Sturmian bounds for HeH₂³⁺ as a bent triatomic

Nuclei 1–3, of charges 1, 2, 1, are fixed in the xy plane with R₁₂ = 3, R₂₃ = 3 and an angle of 45° at 2, which the x axis bisects. An electron in ℝ³, at distances r₁, r₂, r₃ from them, has H = −½Δ − 1/r₁ − 2/r₂ − 1/r₃ in atomic units. We enclose its ground energy E.

Bounds are rounded outwards (lower ones down, upper ones up), and the ratios Mv/v up for E's lower bound and down for its upper one. Gaps and percentages of −E come from the printed bounds.

The point group C₂v makes the sites within {1,3} equivalent. The table gives the distances Rᵢⱼ, the potential of the other charges Zⱼ, and ⟨H⟩ (rounded up) in each nucleus's own 1s orbital. Distances, overlaps and matrices are shown rounded, but used unrounded.
site | to 1 | to 2 | to 3 | Σ Zⱼ/Rᵢⱼ | 1s energy
1 | 0 | 3 | 2.30 | 1.10 | −1.58
2 | 3 | 0 | 3 | 0.667 | −2.66
Site 2 gives E ≤ −2.66, and merging all 4 units of charge gives E ≥ −8.

In the inner product of −½Δ + k²/2, k/rᵢ = Σₙ Pᵢₙ/n, where Pᵢₙ projects on the n² Sturmians of shell n about site i (hydrogen orbitals, all with exponent k). So H ≥ −k²/2 exactly when K = Σ ZᵢPᵢₙ/n is at most k (Birman–Schwinger). Past shell N, replacing 1/n by 1/(N+1) raises K and gives a lower bound on E, while replacing it by 0 gives an upper bound. As Σₙ Pᵢₙ = 1, either leaves a finite matrix.

For N = 1, K ≤ 2 + ½Σ ZᵢPᵢ₁, and that sum's nonzero eigenvalues are those of Mᵢⱼ = S(Rᵢⱼ)Zⱼ, with the overlap S(R) = (1+kR)e^(−kR). For a positive v, the top one lies between the least and greatest (Mv)ᵢ/vᵢ (Collatz–Wielandt). At k = 3.05, S(2.30) = 0.0073 and S(3) = 0.0011. With v = 1 the greatest ratio is 2.003. So K ≤ 2 + 2.003/2 ≤ 3.05, and E ≥ −4.65125.
For the upper bound, K ≥ Σ ZᵢPᵢ₁. At k = 1.97, S(2.30) = 0.060 and S(3) = 0.019. With v = 1 on {2} alone the least ratio is 2.000. So K reaches 2.000 ≥ 1.97, and E ≤ −1.94045.

More shells, with k tuned, give these bounds in interval arithmetic. Only functions invariant under C₂v are needed, as the ground state is positive.
N | functions | tail 4/(N+1) | lower | upper | gap/(−E) | time
1 | 2 | 2 | −4.51 | −2.00 | 94% | 20 ms
2 | 7 | 4/3 | −3.56 | −2.02 | 58% | 20 ms
3 | 17 | 1 | −3.14 | −2.15 | 37% | 20 ms
4 | 33 | 4/5 | −2.93 | −2.33 | 23% | 20 ms
6 | 90 | 4/7 | −2.78 | −2.53 | 9.4% | 40 ms
8 | 190 | 4/9 | −2.73 | −2.60 | 4.9% | 80 ms
12 | 567 | 4/13 | −2.693 | −2.647 | 1.7% | 0.6 s
16 | 1260 | 4/17 | −2.684 | −2.660 | 0.90% | 3.4 s
18 | 1755 | 4/19 | −2.681 | −2.664 | 0.64% | 6.6 s
From N = 12 to 18 the gap falls like N^−2.5. The upper bound passes site 2's −2.66 by N = 18. An uncertified Ritz calculation in 174 Gaussians gives −2.674.

A cut only misprices the weight beyond it. Here, uncertified, are the N = 18 trial state's weights ⟨Pᵢₙ⟩ in percent, the Gaussians' ⟨1/rᵢ⟩ = −∂E/∂Zᵢ, and the same derivative of the N = 2 lower bound.
site | n=1 | 2 | 3 | 4 | 5 | 6 | 7 | n>7 | ⟨1/rᵢ⟩ | at N=2
1 | 0.1 | 0.9 | 5.5 | 16.8 | 22.3 | 13.1 | 8.7 | 32.6 | 0.342 | 0.888
2 | 97.0 | 2.8 | 0.2 | <0.1 | <0.1 | <0.1 | <0.1 | <0.1 | 1.98 | 2.66
So ⟨−½Δ⟩ ≈ −2.674 + 2×0.342 + 2×1.98 ≈ 2.0. Cutting only some sites from 12 shells to 2 drops the lower bound from −2.693 to −3.557 for {1,3} (32% of −E) and −2.693 for {2} (the same to these digits).

Multiplying every length by t, at N = 12, with the nuclear repulsion U ≥ 1.768/t:
t | E | gap/(−E) | E + U at least
0.25 | [−4.7666, −4.7630] | 0.076% | 2.30
0.5 | [−3.447, −3.436] | 0.32% | 0.0890
0.75 | [−2.927, −2.901] | 0.90% | −0.570
1 | [−2.693, −2.647] | 1.7% | −0.925
1.25 | [−2.563, −2.496] | 2.7% | −1.15
1.5 | [−2.483, −2.392] | 3.8% | −1.31
2 | [−2.40, −2.25] | 6.7% | −1.52
E rises with t (Lieb–Simon), so each row's lower bound holds out to the next, starting from −8 at t = 0. That keeps E + U above He⁺'s −2 for all t ≤ 2.